Order of two Bloch levels at Γ in a tetragonal lattice with space group P4₂/mmc

A particle in the infinite continuum has H = −∇² + V, with

V = 0.4 C₁ − 0.6 C₂ − 0.6 C₃
C₁ = cos x + cos y
C₂ = cos x cos z − cos y cos z
C₃ = cos x cos y

The coordinates are the phases bᵢ·r of the cell's reciprocal basis, so ∇² = ∂x² + ∂y² + 0.25∂z², with energies in units of ħ²b₁²/2m. Reciprocal vectors G = (h, j, l) have integer entries, and |G|² = h² + j² + 0.25l².

At Bloch vector k = (0, 0, 0), sector A is even under (x, y, z) → (−x, y, z) and (x, y, −z), and odd under (−y, −x, z + π). Sector B is even under (−x, y, z), and odd under (y, x, z + π) and (x, y, −z). Bound their lowest levels, E_A and E_B, and Δ = E_B − E_A.

Bounds are rounded outwards (lower ones down, upper ones up). Percentages and bounds on Δ come from the printed numbers.

Term by term V ≥ −(0.4×2 + 0.6×2 + 0.6×1) = −2.6, and subdividing the cell proves V ≥ v = −1.41.

Sector A has symmetrized waves of kinetic energy 0.25, 1, 1.25, …, of which eight are needed.

function | kinetic energy t | mean square
f₁ = cos z | 0.25 | 1/2
f₂ = cos x − cos y | 1 | 1
f₃ = cos x cos z + cos y cos z | 1.25 | 1/2
f₄ = cos x cos 2z − cos y cos 2z | 2 | 1/2
f₅ = cos x cos y cos z | 2.25 | 1/8
f₆ = cos 2x − cos 2y | 4 | 1
f₇ = cos 2x cos z + cos 2y cos z | 4.25 | 1/2
f₈ = cos 2x cos y − cos x cos 2y | 5 | 1/2

C₁f₁ = f₃
C₂f₁ = (1/2) f₂ + (1/2) f₄
C₃f₁ = f₅
Vf₁ = −0.3 f₂ + 0.4 f₃ − 0.3 f₄ − 0.6 f₅
C₁f₂ = (1/2) f₆
C₂f₂ = f₁ − 2 f₅ + (1/2) f₇
C₃f₂ = −(1/2) f₂ + (1/2) f₈
Vf₂ = −0.6 f₁ + 0.3 f₂ + 1.2 f₅ + 0.2 f₆ − 0.3 f₇ − 0.3 f₈

So f₁ has energy θ = 0.25, and squared couplings (after normalization) w₂ = 0.3²×2 = 0.18, w₃ = 0.4² = 0.16, w₄ = 0.3² = 0.09 and w₅ = 0.6²/4 = 0.09. Orthogonal to f₁ and f₂, H ≥ t + v ≥ 1.25 − 1.41 = −0.16. So E = −0.477 is a lower bound if the Schur complement of H − E on f₁ and f₂ is nonnegative. Each other function lowers that by at most the product of its couplings over t + v − E, which leaves 1/2 × [[a, b], [b, c]], with
a = 0.727 − 0.16/0.317 − 0.09/1.067 − 0.09/1.317 ≥ 0.0695
c = 3.554 − 0.36/1.317 − 0.08/3.067 − 0.09/3.317 − 0.09/4.067 ≥ 3.2053
|b| = |−0.6 + 0.18/1.317| ≤ 0.4634
As a > 0 and ac ≥ b², E_A ≥ −0.477. From above, f₁ + u f₂ has energy (0.25 − 1.2 u + 2.6 u²)/(1 + 2 u²), and u = 0.25 gives E_A ≤ 0.100.

Sector B starts at t = 0.25, 1.25, 2, …, of which seven are needed.

function | t | mean square
g₁ = sin z | 0.25 | 1/2
g₂ = cos x sin z + cos y sin z | 1.25 | 1/2
g₃ = cos x sin 2z − cos y sin 2z | 2 | 1/2
g₄ = cos x cos y sin z | 2.25 | 1/8
g₅ = cos 2x sin z + cos 2y sin z | 4.25 | 1/2
g₆ = cos 2x sin 2z − cos 2y sin 2z | 5 | 1/2
g₇ = cos 2x cos y sin z + cos x cos 2y sin z | 5.25 | 1/4

C₁g₁ = g₂
C₂g₁ = (1/2) g₃
C₃g₁ = g₄
Vg₁ = 0.4 g₂ − 0.3 g₃ − 0.6 g₄
C₁g₂ = g₁ + 2 g₄ + (1/2) g₅
C₂g₂ = (1/4) g₆
C₃g₂ = (1/2) g₂ + (1/2) g₇
Vg₂ = 0.4 g₁ − 0.3 g₂ + 0.8 g₄ + 0.2 g₅ − 0.15 g₆ − 0.3 g₇

Here θ = 0.25, and w₂ = 0.4² = 0.16, w₃ = 0.3² = 0.09 and w₄ = 0.6²/4 = 0.09. Keeping g₁ and g₂, with E = −0.216 below 2 − 1.41:
a = 0.466 − 0.09/0.806 − 0.09/1.056 ≥ 0.2691
c = 1.166 − 0.16/1.056 − 0.04/3.056 − 0.0225/3.806 − 0.045/4.056 ≥ 0.9843
|b| = |0.4 + 0.12/1.056| ≤ 0.5137
As a > 0 and ac ≥ b², E_B ≥ −0.216. From above, g₁ + u g₂ has energy (0.25 + 0.8 u + 0.95 u²)/(1 + u²), and u = −0.45 gives E_B ≤ 0.069.

So far −0.316 ≤ Δ ≤ 0.546, which leaves the order open. Now let P project on a sector's n functions of least kinetic energy, listed above or not. Ritz's upper bound ignores the rest. Schur's lower bound keeps the couplings to them, but lowers V to −1.41 among them. Aronszajn's lowers W = V + 1.41 ≥ 0 to WP(PWP)⁻¹PW, and also bounds the second level, which Temple's inequality needs.

sector | n | Ritz (upper) | Schur | Aronszajn | Temple | (upper − best lower)/splitting | time
A | 1 | 0.25 | −0.73 | −0.55 | no bound | 1066% | 4 ms
A | 3 | −0.04 | −0.25 | −0.20 | −0.40 | 213% | 3 ms
A | 7 | −0.107 | −0.133 | −0.130 | −0.189 | 31% | 4 ms
A | 17 | −0.12420 | −0.12447 | −0.12445 | −0.12630 | 0.33% | 5 ms
A | 39 | −0.1244237 | −0.1244259 | −0.1244259 | −0.1244520 | 0.0029% | 7 ms
A | 86 | −0.12442569 | −0.12442570 | −0.12442570 | −0.12442572 | 1.3×10⁻⁵% | 13 ms
B | 1 | 0.25 | −0.46 | −0.35 | no bound | 800% | 4 ms
B | 3 | 0.04 | −0.16 | −0.11 | −0.21 | 200% | 4 ms
B | 8 | −0.0427 | −0.0518 | −0.0510 | −0.0752 | 11% | 4 ms
B | 19 | −0.049303 | −0.049398 | −0.049394 | −0.050062 | 0.12% | 4 ms
B | 42 | −0.04938519 | −0.04938541 | −0.04938540 | −0.04938838 | 0.00028% | 7 ms

Hence 0.07504029 ≤ Δ ≤ 0.07504051, and A is lower. Among all the levels at this k (uncertified), E_A is band 2 and E_B is band 3.

First-order perturbation theory gives Δ = 0, missing the splitting. Second order gives 0.25 − 0.18/0.75 − 0.16/1 − 0.09/1.75 − 0.09/2 ≈ −0.2464 for A, which is provably too low, by about 163% of |Δ|. For B it gives 0.25 − 0.16/1 − 0.09/1.75 − 0.09/2 ≈ −0.0064, which is provably too high, by about 57% of |Δ|.

Against E_A ≈ −0.12443, at n = 7 the Ritz value, −0.10719, is 0.01724 too high and the Schur bound, −0.13262, is 0.00819 too low. The omitted part of the state has mean kinetic energy 4.5 and mean potential −0.03 (uncertified), where the bound assumes −1.41. Giving every omitted function the least of their kinetic energies, 4, makes the Schur bound −0.13752, which multiplies its error by 1.6. Using the floor −2.6 instead makes the Schur bound −0.14954, which multiplies its error by 3.1.